Order of two Bloch levels at L in a hexagonal lattice with space group P3̄1m

A particle in the infinite continuum has H = −∇² + V, with

V = −0.1 C₁ + 0.05 C₂
C₁ = [cos x + cos y + cos(x − y)] cos z
C₂ = cos(2x − y + z) + cos(x − 2y − z) + cos(x + y − z)

The coordinates are the phases bᵢ·r of the cell's reciprocal basis, so ∇² = ∂x² + ∂x∂y + ∂y² + 0.25∂z², with energies in units of ħ²b₁²/2m. Reciprocal vectors G = (h, j, l) have integer entries, and |G|² = h² + hj + j² + 0.25l².

At Bloch vector k = (1/2, 0, 1/2), sector A is even under (x, y, z) → (−x, −y, −z), and odd under (−x, −x + y, z). Sector B is odd under (−x, −x + y, z) and (−x, −y, −z). Bound their lowest levels, E_A and E_B, and Δ = E_B − E_A.

Bounds are rounded outwards (lower ones down, upper ones up), and each term in a sum's upper bound is rounded up. Percentages and bounds on Δ come from the printed numbers.

Term by term V ≥ −(0.1×3 + 0.05×3) = −0.45, and subdividing the cell proves V ≥ v = −0.301.

Sector A has symmetrized waves of kinetic energy 0.3125, 0.8125, 1.8125, …, of which twelve are needed.

function | kinetic energy t | mean square
f₁ = sin(x/2) sin(z/2) | 0.3125 | 1/4
f₂ = sin(x/2) sin(3z/2) | 0.8125 | 1/4
f₃ = cos(3x/2 − y + z/2) − cos(x/2 + y − z/2) | 1.8125 | 1
f₄ = cos(3x/2 − y − z/2) − cos(x/2 + y + z/2) | 1.8125 | 1
f₅ = sin(3x/2) sin(z/2) | 2.3125 | 1/4
f₆ = cos(3x/2 − y + 3z/2) − cos(x/2 + y − 3z/2) | 2.3125 | 1
f₇ = cos(3x/2 − y − 3z/2) − cos(x/2 + y + 3z/2) | 2.3125 | 1
f₈ = sin(3x/2) sin(3z/2) | 2.8125 | 1/4
f₉ = cos(3x/2 − 2y − z/2) − cos(x/2 − 2y − z/2) | 3.3125 | 1
f₁₀ = cos(3x/2 − 2y − 3z/2) − cos(x/2 − 2y − 3z/2) | 3.8125 | 1
f₁₁ = cos(5x/2 − y + z/2) − cos(3x/2 + y − z/2) | 4.8125 | 1
f₁₂ = cos(5x/2 − y + 3z/2) − cos(3x/2 + y − 3z/2) | 5.3125 | 1

C₁f₁ = (1/4) f₁ − (1/4) f₂ + (1/8) f₃ − (1/8) f₄ − (1/4) f₅ − (1/8) f₆ + (1/8) f₇ + (1/4) f₈
C₂f₁ = −(1/4) f₃ + (1/4) f₆ − (1/4) f₉ + (1/4) f₁₀ + (1/4) f₁₁ − (1/4) f₁₂
Vf₁ = −0.025 f₁ + 0.025 f₂ − 0.025 f₃ + 0.0125 f₄ + 0.025 f₅ + 0.025 f₆ − 0.0125 f₇ − 0.025 f₈ − 0.0125 f₉ + 0.0125 f₁₀ + 0.0125 f₁₁ − 0.0125 f₁₂

So f₁ has energy θ = 0.3125 − 0.025 = 0.2875, and squared couplings (after normalization) w₂ = 0.025² = 0.000625, w₃ = 0.025²×4 = 0.0025, w₄ = 0.0125²×4 = 0.000625, w₅ = 0.025² = 0.000625, w₆ = 0.025²×4 = 0.0025, w₇ = 0.0125²×4 = 0.000625, w₈ = 0.025² = 0.000625, w₉ = 0.0125²×4 = 0.000625, w₁₀ = 0.0125²×4 = 0.000625, w₁₁ = 0.0125²×4 = 0.000625 and w₁₂ = 0.0125²×4 = 0.000625. W = V − v is nonnegative with mean 0.276 in f₁, so Cauchy–Schwarz gives W ≥ |Wf₁⟩⟨Wf₁|/⟨f₁, Wf₁⟩ (Aronszajn). This rank-one term lifts the lowest level of −∇² + v from 0.0115 to at least E, for any E between that and the next level, 0.5115, at which Σ w/(t + v − E) ≤ 0.276²/(E − 0.0115) − 0.276. At E = 0.2793 the left side is 0.000625/0.2322 + 0.003125/1.2322 + 0.00375/1.7322 + 0.000625/2.2322 + 0.000625/2.7322 + 0.000625/3.2322 + 0.000625/4.2322 + 0.000625/4.7322 ≤ 0.00270 + 0.00254 + 0.00217 + 0.00028 + 0.00023 + 0.00020 + 0.00015 + 0.00014 = 0.00841 and the right is at least 0.00845, so E_A ≥ 0.2793. V averages 0 in f₃, so f₁ + u f₃ has energy (0.2875 − 0.2 u + 7.25 u²)/(1 + 4 u²), and u = 0.016 gives E_A ≤ 0.2859.

Sector B starts at t = 0.3125, 0.8125, 1.8125, …, of which twelve are needed.

function | t | mean square
g₁ = sin(x/2) cos(z/2) | 0.3125 | 1/4
g₂ = sin(x/2) cos(3z/2) | 0.8125 | 1/4
g₃ = sin(3x/2 − y + z/2) + sin(x/2 + y − z/2) | 1.8125 | 1
g₄ = sin(3x/2 − y − z/2) + sin(x/2 + y + z/2) | 1.8125 | 1
g₅ = sin(3x/2) cos(z/2) | 2.3125 | 1/4
g₆ = sin(3x/2 − y + 3z/2) + sin(x/2 + y − 3z/2) | 2.3125 | 1
g₇ = sin(3x/2 − y − 3z/2) + sin(x/2 + y + 3z/2) | 2.3125 | 1
g₈ = sin(3x/2) cos(3z/2) | 2.8125 | 1/4
g₉ = sin(3x/2 − 2y − z/2) − sin(x/2 − 2y − z/2) | 3.3125 | 1
g₁₀ = sin(3x/2 − 2y − 3z/2) − sin(x/2 − 2y − 3z/2) | 3.8125 | 1
g₁₁ = sin(5x/2 − y + z/2) + sin(3x/2 + y − z/2) | 4.8125 | 1
g₁₂ = sin(5x/2 − y + 3z/2) + sin(3x/2 + y − 3z/2) | 5.3125 | 1

C₁g₁ = −(1/4) g₁ − (1/4) g₂ + (1/8) g₃ + (1/8) g₄ + (1/4) g₅ + (1/8) g₆ + (1/8) g₇ + (1/4) g₈
C₂g₁ = −(1/4) g₃ − (1/4) g₆ + (1/4) g₉ + (1/4) g₁₀ + (1/4) g₁₁ + (1/4) g₁₂
Vg₁ = 0.025 g₁ + 0.025 g₂ − 0.025 g₃ − 0.0125 g₄ − 0.025 g₅ − 0.025 g₆ − 0.0125 g₇ − 0.025 g₈ + 0.0125 g₉ + 0.0125 g₁₀ + 0.0125 g₁₁ + 0.0125 g₁₂

Here θ = 0.3125 + 0.025 = 0.3375, and w₂ = 0.025² = 0.000625, w₃ = 0.025²×4 = 0.0025, w₄ = 0.0125²×4 = 0.000625, w₅ = 0.025² = 0.000625, w₆ = 0.025²×4 = 0.0025, w₇ = 0.0125²×4 = 0.000625, w₈ = 0.025² = 0.000625, w₉ = 0.0125²×4 = 0.000625, w₁₀ = 0.0125²×4 = 0.000625, w₁₁ = 0.0125²×4 = 0.000625 and w₁₂ = 0.0125²×4 = 0.000625. Now W has mean 0.326, and E = 0.3284 lies between 0.0115 and 0.5115. The sum is 0.000625/0.1831 + 0.003125/1.1831 + 0.00375/1.6831 + 0.000625/2.1831 + 0.000625/2.6831 + 0.000625/3.1831 + 0.000625/4.1831 + 0.000625/4.6831 ≤ 0.00342 + 0.00265 + 0.00223 + 0.00029 + 0.00024 + 0.00020 + 0.00015 + 0.00014 = 0.00932, against 0.326²/0.3169 − 0.326 ≥ 0.00936, so E_B ≥ 0.3284. V averages 0 in g₃, so g₁ + u g₃ has energy (0.3375 − 0.2 u + 7.25 u²)/(1 + 4 u²), and u = 0.017 gives E_B ≤ 0.3359.

So far 0.0425 ≤ Δ ≤ 0.0566, which already puts A lower. Now let P project on a sector's n functions of least kinetic energy, listed above or not. Ritz's upper bound ignores the rest. Schur's lower bound keeps the couplings to them, but lowers V to −0.301 among them. Aronszajn's lowers W = V + 0.301 ≥ 0 to WP(PWP)⁻¹PW, and also bounds the second level, which Temple's inequality needs.

sector | n | Ritz (upper) | Schur | Aronszajn | Temple | (upper − best lower)/splitting | time
A | 1 | 0.2875 | 0.2791 | 0.2793 | 0.2410 | 16% | 6 ms
A | 5 | 0.2841 | 0.2809 | 0.2809 | 0.2707 | 6.4% | 9 ms
A | 14 | 0.28180 | 0.28127 | 0.28128 | 0.27786 | 1.0% | 9 ms
A | 31 | 0.2813185 | 0.2813164 | 0.2813164 | 0.2812923 | 0.0042% | 14 ms
A | 72 | 0.28131665 | 0.28131654 | 0.28131654 | 0.28131448 | 0.00022% | 32 ms
B | 1 | 0.3375 | 0.3282 | 0.3284 | 0.2781 | 18% | 6 ms
B | 5 | 0.3343 | 0.3310 | 0.3310 | 0.3198 | 6.6% | 7 ms
B | 14 | 0.33189 | 0.33144 | 0.33144 | 0.32824 | 0.90% | 12 ms
B | 31 | 0.3314790 | 0.3314771 | 0.3314771 | 0.3314526 | 0.0038% | 13 ms
B | 72 | 0.33147730 | 0.33147719 | 0.33147719 | 0.33147505 | 0.00022% | 33 ms

Hence 0.05016054 ≤ Δ ≤ 0.05016076, and A is lower. Among all the levels at this k (uncertified), E_A is band 2 and E_B is band 4.

First-order perturbation theory gives Δ = 0.05. Second order gives 0.2875 − 0.000625/0.5 − 0.003125/1.5 − 0.00375/2 − 0.000625/2.5 − 0.000625/3 − 0.000625/3.5 − 0.000625/4.5 − 0.000625/5 ≈ 0.281391 for A, which is provably too high, by about 0.15% of |Δ|. For B it gives 0.3375 − 0.000625/0.5 − 0.003125/1.5 − 0.00375/2 − 0.000625/2.5 − 0.000625/3 − 0.000625/3.5 − 0.000625/4.5 − 0.000625/5 ≈ 0.331391, which is provably too low, by about 0.17% of |Δ|.

Against E_B ≈ 0.3314772, at n = 14 the Ritz value, 0.3318895, is 0.0004123 too high and the Schur bound, 0.3314451, is 0.0000321 too low. The omitted part of the state has mean kinetic energy 4.4 and mean potential −0.01 (uncertified), where the bound assumes −0.301. Giving every omitted function the least of their kinetic energies, 3.8125, makes the Schur bound 0.3313442, which multiplies its error by 4.1. Using the floor −0.45 instead makes the Schur bound 0.3314269, which multiplies its error by 1.6.